Moment bounds for a linear trimer of face-sharing t₂g ions with 13 electrons

The cluster has nine orbitals and 13 electrons, with model parameters in eV:
- ions A and C: orbitals a, e and e′ at ε = 0; U = 3, J = 0.7
- ion B: orbitals a, e and e′ at ε = −1; U = 3, J = 0.7
Each atom has Σ εᵢnᵢ + U Σ nᵢ↑nᵢ↓, plus Kanamori's (U − 5J/2)nᵢnⱼ − 2J Sᵢ·Sⱼ + J(c†ᵢ↑c†ᵢ↓cⱼ↓cⱼ↑ + h.c.) for each pair of its orbitals. The hopping −t Σσ (c†ᵢσ cⱼσ + h.c.) has t = 1.4 for A(a)–B(a) and B(a)–C(a); t = −0.35 for A(e)–B(e), A(e′)–B(e′), B(e)–C(e) and B(e′)–C(e′).

E(S) is this finite model's lowest energy with total spin S, measured from 28.8 eV, the rounded minimum without hopping. Do high-degree operators on single atoms or bilinears between atoms give the better lower bound?

Bounds are rounded outwards (lower ones down, upper ones up). Gaps and percentages come from the printed numbers.

Writing n(s) for n electrons with spin s, the interacting atoms have these lowest energies at and near their fillings:
- A and C: 3(1/2) at 4.8; 3(3/2) at 2.7; 4(0) at 10.3; 4(1) at 8.9; 5(1/2) at 16
- B: 4(0) at 6.3; 4(1) at 4.9; 5(1/2) at 11; 6(0) at 18

Without hopping, a lowest state has 4(1) on A, 5(1/2) on B and 4(1) on C, at 8.9 + 11 + 8.9. With it, numerical eigenvectors give E(1/2) ≤ −2.9879, E(3/2) ≤ −2.9325 and E(5/2) ≤ −2.2667. For certified lower bounds we minimize ⟨H⟩ over symmetric moments that make ⟨X†Y⟩ positive semidefinite for X and Y in one list for the whole cluster, in a state annihilated by Σnᵢ − 13, by the total Sᶻ − S and S⁺, and by operators that lead to an impossible sector. The list always has 1, c, c† and the bilinears within each atom.

One route adds the bilinears between atoms, which gives the D, Q and G conditions. The other makes each interacting atom's density matrix positive, and adds the spin-½ parts of its cubic operators c†cc and quintic ones c†c†ccc, with adjoints, in which just one orbital, a hopping one, appears an odd number of times. For example, with A's orbitals numbered in order, the commutator of c₁↑ with that atom's energy is 3n₁↓c₁↑ + 0.9n₂↑c₁↑ + 1.6n₂↓c₁↑ − 0.7S⁻₂c₁↓ + 0.7c†₁↓c₂↓c₂↑ + 0.9n₃↑c₁↑ + 1.6n₃↓c₁↑ − 0.7S⁻₃c₁↓ + 0.7c†₁↓c₃↓c₃↑. Sets that were too large or didn't converge for S = 1/2 are left out.

constraints | moments for each S | seconds | E(1/2) ≥ | E(3/2) ≥ | E(5/2) ≥ | gap/|E(1/2)|
atomic density matrices | 227, 227, 227 | 1 | −4.695 | −4.337 | −2.855 | 57%
those + cubic | 529, 529, 529 | 3.1 | −3.481 | −3.292 | −2.407 | 17%
those + cubic + quintic | 3567, 3567, 3567 | 513 | −3.358 | −3.190 | −2.391 | 12%
DQG | 391, 391, 391 | 1.7 | −3.185 | −3.0189 | −2.2957 | 6.6%
DQG + atomic density matrices | 467, 467, 467 | 5.1 | −3.185 | −3.0184 | −2.2957 | 6.6%

For the doublet, which hopping takes down to −2.99 eV, the atomic route leaves 1.9 times the gap that DQG does. The trial states put the quartet 55.4 meV above the doublet, but the best bracket on E(3/2) is 85.9 meV wide, so the table doesn't prove that order. These are some uncertified optimal moments for S = 1/2, each rounded on its own, where a hop is Σσ (c†c + h.c.).

mean of | first row | with cubic | DQG | last row | trial state, symmetrized
electrons in A(a) | 1.378 | 1.255 | 1.381 | 1.380 | 1.387
electrons in A(e) | 1.359 | 1.429 | 1.367 | 1.368 | 1.357
electrons in B(a) | 1.245 | 1.283 | 1.218 | 1.219 | 1.230
electrons in B(e) | 1.783 | 1.746 | 1.777 | 1.775 | 1.784
spin squared on A | 1.882 | 1.790 | 1.780 | 1.778 | 1.804
spin squared on B | 0.986 | 0.912 | 0.832 | 0.834 | 0.781
hop A(a)–B(a) | 1.371 | 1.198 | 1.215 | 1.214 | 1.218
hop A(e)–B(e) | −0.746 | −0.693 | −0.540 | −0.542 | −0.552
spin product of A and B | −0.439 | −0.411 | −0.333 | −0.333 | −0.276

Scaling every hopping changes the comparison as follows.

S | factor | E(S) ≤ | with cubic | gap | DQG | gap
1/2 | 0.25 | −0.3308 | −0.575 | 74% | −0.465 | 41%
1/2 | 0.5 | −1.0676 | −1.452 | 36% | −1.257 | 18%
1/2 | 2 | −7.5316 | −8.136 | 8.0% | −7.687 | 2.1%
1/2 | 4 | −17.5909 | −18.236 | 3.7% | −17.6756 | 0.48%
3/2 | 0.25 | −0.3256 | −0.538 | 65% | −0.4230 | 30%
3/2 | 0.5 | −1.0383 | −1.368 | 32% | −1.167 | 12%
3/2 | 2 | −7.3963 | −7.685 | 3.9% | −7.4343 | 0.51%
3/2 | 4 | −16.9409 | −17.172 | 1.4% | −16.9630 | 0.13%
5/2 | 0.25 | −0.3204 | −0.3873 | 21% | −0.3405 | 6.3%
5/2 | 0.5 | −0.9165 | −1.022 | 12% | −0.9459 | 3.2%
5/2 | 2 | −5.1162 | −5.286 | 3.3% | −5.1392 | 0.45%
5/2 | 4 | −10.9608 | −11.152 | 1.7% | −10.9758 | 0.14%